Weighted cluster bounds for the mass-imbalanced Hubbard model on the square lattice with diagonal bonds at n = 3/4

Spin-½ electrons move on an infinite two-dimensional lattice. The bond vectors, in the lattice basis, are of two types:
  α (sides): (1,0), (0,1), with t↑ = 1, t↓ = 0.6
  β (diagonals): (1,1), (1,−1), with t↑ = −0.5, t↓ = −0.3
Each site has eight bonds.

  H = Σ_bonds [−t↑ T↑_ij − t↓ T↓_ij] + Σ_sites U d_i,

with T↑_ij = c†_i↑ c_j↑ + h.c., T↓_ij = c†_i↓ c_j↓ + h.c., n_i = n_i↑ + n_i↓ and d_i = n_i↑ n_i↓. Here U = 8. There are n = 3/4 electrons per site, with any magnetization, and e is the ground-state energy per site. How well do clusters of 2 to 8 sites bound e from below?

Bounds are rounded outwards (lower ones down, upper ones up), and levels are rounded down unless marked “about”; a tiny safety margin can shift even round values. Unless stated otherwise, gaps and percentages come from the printed numbers.

Single bonds. Sharing each site's terms equally among its bonds writes H as a sum of two-site operators h.
  α, 2 per cell: h = −T↑_12 − 0.6 T↓_12 + (d_1 + d_2). With N = 0 to 4 electrons the lowest levels are 0, −1, 0.5 − 0.1√281 ≥ −1.1764, 0 and 2.
  β, 2 per cell: h = 0.5 T↑_12 + 0.3 T↓_12 + (d_1 + d_2). The levels are 0, −0.5, 0.5 − 0.1√89 ≥ −0.4434, 0.5 and 2.
The minima add, so e ≥ 2 × (−1.1764) + 2 × (−0.5) = −3.3528.

Upper bounds come from trial states. Uncorrelated sites, filled at random so as to minimize just the on-site terms, have energy 0. A Hartree–Fock state (local spins up to 0.38, a net spin of 0.38 per site) gives e ≤ −0.8533. Separate strips holding 3/4 of the bonds, in matrix-product states of bond dimension 50, give e ≤ −0.7475. A gap is the distance from a lower bound to −0.8533, relative to the energy 0.8533 gained over the uncorrelated sites.

Anderson's clusters. Averaging a ground state over the lattice's symmetries keeps its energy and gives equivalent terms equal means. So if a cluster operator h has the same total coefficient, for each type of term, as one cell of H − μ Σ n_i, then e − 0.75μ = ⟨h⟩, which is at least the lowest level λ of h over all sectors of particle number and Sᶻ. Each bound has its own best μ, and a cluster's means refer to a mixture of the lowest states of h with the right density. The table gives the lower bound on e when each total is shared equally, and when the shares are optimized. Sites are named by position, so 10 is the site at (1,0).
row | sites | shape | bonds | largest sector | equal weights | optimized | gap | seconds
(a) | 00 01 10 | triangle | 2α 1β | 9 | −1.8242 | −1.8242 | 114% | 0.1
(b) | 00 01 10 11 | complete graph | 4α 2β | 36 | −1.5001 | −1.5001 | 76% | <0.1
(c) | 00 01 02 10 11 | five triangles | 5α 3β | 100 | −1.3369 | −1.2429 | 46% | 0.5
(d) | 00 01 02 10 11 12 | eight triangles | 7α 4β | 400 | −1.2170 | −1.1249 | 32% | 1
(e) | 01 02 10 11 12 20 21 | ten triangles | 8α 6β | 1225 | −1.1908 | −1.1006 | 29% | 4
(f) | 00 01 02 10 11 12 21 | ten triangles | 8α 6β | 1225 | −1.1689 | −1.0729 | 26% | 5
(g) | 00 01 02 10 11 12 20 21 | 13 triangles | 10α 7β | 4900 | −1.1403 | −1.0400 | 22% | 29
Optimized, (d) with 6 sites beats every equal-weight row.

Number the sites as listed, from 1. Row (c) has bonds α 12 14 23 25 45, β 15 24 35. Its optimized weights, at μ = 0.33, round to
  h = −0.33 T↓_12 − 0.17 T↓_14 − 0.08 T↓_23 − 0.37 T↓_25 − 0.25 T↓_45 + 0.19 T↓_15 + 0.3 T↓_24 + 0.11 T↓_35 − 0.57 T↑_12 − 0.18 T↑_14 − 0.65 T↑_23 − 0.24 T↑_25 − 0.36 T↑_45 + 0.26 T↑_15 + 0.44 T↑_24 + 0.3 T↑_35 + 0.66 d_1 + 3.7 d_2 + 1.89 d_3 + 0.76 d_4 + 0.99 d_5 + 0.08 n_1 − 0.44 n_2 − 0.17 n_3 + 0.07 n_4 + 0.13 n_5.
With 0, 1, 2, … electrons the lowest levels are about 0.00, −1.22, −1.461, −1.495, −1.489, −1.24, −0.69, 0.19, 1.58, 3.60, 7.34. The proved minimum gives e ≥ −1.4948 + 0.33 × 0.75 = −1.2473. A separate certificate, not shown, has less rounded coefficients, and its own minimum over all particle numbers gives −1.2429.

Row (d) has bonds α 12 14 23 25 36 45 56, β 15 24 26 35. Its optimized weights, at μ = 0.6, round to
  h = −0.65(T↓_12 + T↓_23 + T↓_45 + T↓_56)/4 − 0.16(T↓_14 + T↓_36)/2 − 0.39 T↓_25 + 0.6(T↓_15 + T↓_24 + T↓_26 + T↓_35)/4 − 1.59(T↑_12 + T↑_23 + T↑_45 + T↑_56)/4 − 0.14(T↑_14 + T↑_36)/2 − 0.27 T↑_25 + (T↑_15 + T↑_24 + T↑_26 + T↑_35)/4 + 3.77(d_1 + d_3 + d_4 + d_6)/4 + 4.23(d_2 + d_5)/2 − 0.24(n_1 + n_3 + n_4 + n_6)/4 − 0.36(n_2 + n_5)/2.
The levels are about 0.00, −0.87, −1.42, −1.549, −1.577, −1.578, −1.36, −0.67, 0.12, 1.03, 2.07, 4.11, 6.80. The proved minimum gives e ≥ −1.5783 + 0.6 × 0.75 = −1.1283. A separate certificate with less rounded coefficients gives −1.1249.

Row (f) has bonds α 12 14 23 25 36 45 56 57, β 15 24 26 35 47 67. In its certificate, at μ = 0.97, h is the sum over rows of the coefficient times the average of the operators.
operators | equal share | mean at equal shares (uncertified) | optimized coefficient, rounded
T↑_ij on α bonds, total −2:
  T↑_12, T↑_23 | 1/4 | 0.42 | −0.42
  T↑_14, T↑_36 | 1/4 | 0.61 | −0.17
  T↑_25 | 1/8 | 0.41 | −0.39
  T↑_45, T↑_56 | 1/4 | 0.34 | −0.7
  T↑_57 | 1/8 | 0.32 | −0.32
T↓_ij on α bonds, total −1.2:
  T↓_12, T↓_23 | 1/4 | 0.08 | −0.23
  T↓_14, T↓_36 | 1/4 | 0.11 | −0.18
  T↓_25 | 1/8 | 0.05 | −0.4
  T↓_45, T↓_56 | 1/4 | −0.07 | −0.38
  T↓_57 | 1/8 | 0.24 | −0.01
T↑_ij on β bonds, total 1:
  T↑_15, T↑_35 | 1/3 | −0.28 | 0.52
  T↑_24, T↑_26 | 1/3 | −0.28 | 0.36
  T↑_47, T↑_67 | 1/3 | −0.23 | 0.12
T↓_ij on β bonds, total 0.6:
  T↓_15, T↓_35 | 1/3 | −0.04 | 0.32
  T↓_24, T↓_26 | 1/3 | −0.05 | 0.27
  T↓_47, T↓_67 | 1/3 | −0.39 | 0.01
d_i, total 8:
  d_1, d_3 | 2/7 | 0.01 | 1.43
  d_2 | 1/7 | 0.02 | 1.37
  d_4, d_6 | 2/7 | 0.02 | 1.51
  d_5 | 1/7 | 0.01 | 3.03
  d_7 | 1/7 | 0.04 | 0.66
n_i, total −0.97:
  n_1, n_3 | 2/7 | 0.71 | −0.13
  n_2 | 1/7 | 0.74 | −0.13
  n_4, n_6 | 2/7 | 0.72 | −0.15
  n_5 | 1/7 | 0.78 | −0.48
  n_7 | 1/7 | 0.86 | −0.08
The levels are about 0.00, −0.99, −1.44, −1.63, −1.787, −1.801, −1.802, −1.61, −1.15, −0.66, −0.03, 0.69, 1.46, 3.13, 6.06. The proved minimum gives e ≥ −1.8016 + 0.97 × 0.75 = −1.0741. A separate certificate with less rounded coefficients gives −1.0729. Equal weights let ⟨T↓_15⟩ exceed ⟨T↓_47⟩ by 0.35, and the optimum brings both to about −0.12.

Reweighting (f) gains 0.0960, or 30% of its gap at equal weights. By the unrounded bounds of separate runs, reweighting only T↓_ij gives 48% of that gain, only T↑_ij gives 33%, only n_i gives 6% and only d_i gives 5%. Reweighting all but T↓_ij gives 47%, all but T↑_ij gives 56%, all but n_i gives 86% and all but d_i gives 78%.

The gap 0.2196 of (f) splits among the terms of H by the difference of their uncertified means:
term | coefficient per site | mean in the bound | in the best trial state | part of the gap
T↑_ij on α bonds | −2 | 0.3813 | 0.3272 | 0.1082
T↓_ij on α bonds | −1.2 | 0.0636 | 0.0000 | 0.0763
T↑_ij on β bonds | 1 | −0.2423 | −0.1990 | 0.0433
T↓_ij on β bonds | 0.6 | −0.1248 | 0.0000 | 0.0749
d_i | 8 | 0.0104 | 0.0000 | −0.0832
These approximate parts add up to 0.2195.

Result: −1.0400 ≤ e ≤ −0.8533, a gap of 22%. The lower bound comes from row (g), by a separate certificate that is not shown.